The saturation field of the spin-½ Heisenberg ladder with staggered dimerization

Each cell n ∈ ℤ has spins aₙ and bₙ of length ½ (ħ = 1), and

H = H₀ − h Sᶻ_total, with H₀ = Σₙ [−bₙ·aₙ₊₁ + 0.75 aₙ·bₙ₊₁ + 0.5 aₙ·bₙ].

Bracket h_sat, the least h at which the polarized state is a ground state.

Bounds are rounded outwards (lower ones down, upper ones up), but values after ≈ are rounded to the nearest.

The polarized state has ⟨H₀⟩ = −1/4 + 0.75 × 1/4 + 0.5 × 1/4 = 0.0625 per cell. A magnon (one spin lowered by a step) of momentum k costs an eigenvalue of h + T, where the Hermitian matrix T has

T_aa = −0.125, T_bb = −0.125, T_ab = 0.25 − 0.5 e^(−ik) + 0.375 e^(ik).

With u = cos k, det(h + T) = h² − 0.25h + 0.75u² + 0.0625u − 0.8125. This is h(h − 0.25) at k = 0 and (h − 0.5)(h + 0.25) at k = π. Over all k, the largest root in h occurs at cos k = −1/24. Below it a magnon lowers the energy, so h_sat ≥ h₁ = (6 + 7√39)/48 ≈ 1.035729.

For each spin let ν = ½ − Sᶻ and β = S⁺. Then, summing the quadratic form over sites, H = const + β†(h + T)β + V, with

V = Σₙ [−ν(bₙ)ν(aₙ₊₁) + 0.75 ν(aₙ)ν(bₙ₊₁) + 0.5 ν(aₙ)ν(bₙ)].

Magnons attract through ν(bₙ)ν(aₙ₊₁), so h₁ might not suffice.

From above, H is the sum of the translates of

K = −b₁·a₂ + (3/4) a₁·b₂ + (1/4) (a₁·b₁ + a₂·b₂) − h[(1/2) (aᶻ₁ + aᶻ₂ + bᶻ₁ + bᶻ₂)],

whose polarized state lies below all its states with 1, 2, 3 and 4 magnons beyond h ≈ 1.768, 0.884, 0.589 and 0.000, so h_sat ≤ 1.768. Adding to K the best terms that cancel between translates gives 1.03573.

So 1.03572 ≤ h_sat ≤ 1.03573, which is within 0.00001 of h₁. The upper bound comes from K with the best terms added, by a separate certificate that is not printed.

With coupling g on aₙ·bₙ, the cluster a₁…b₃ confirms each h₁ as h_sat to 0.00001:

g | h₁ | reached at
0.25 | 49√3/96 ≈ 0.8841 | cos k = −1/48
0.75 | (8 + 7√19)/32 ≈ 1.2035 | cos k = −1/16
1 | (9 + 14√3)/24 ≈ 1.3854 | cos k = −1/12
1.5 | (10 + 7√7)/16 ≈ 1.7825 | cos k = −1/8
2 | (21 + 7√21)/24 ≈ 2.2116 | cos k = −1/6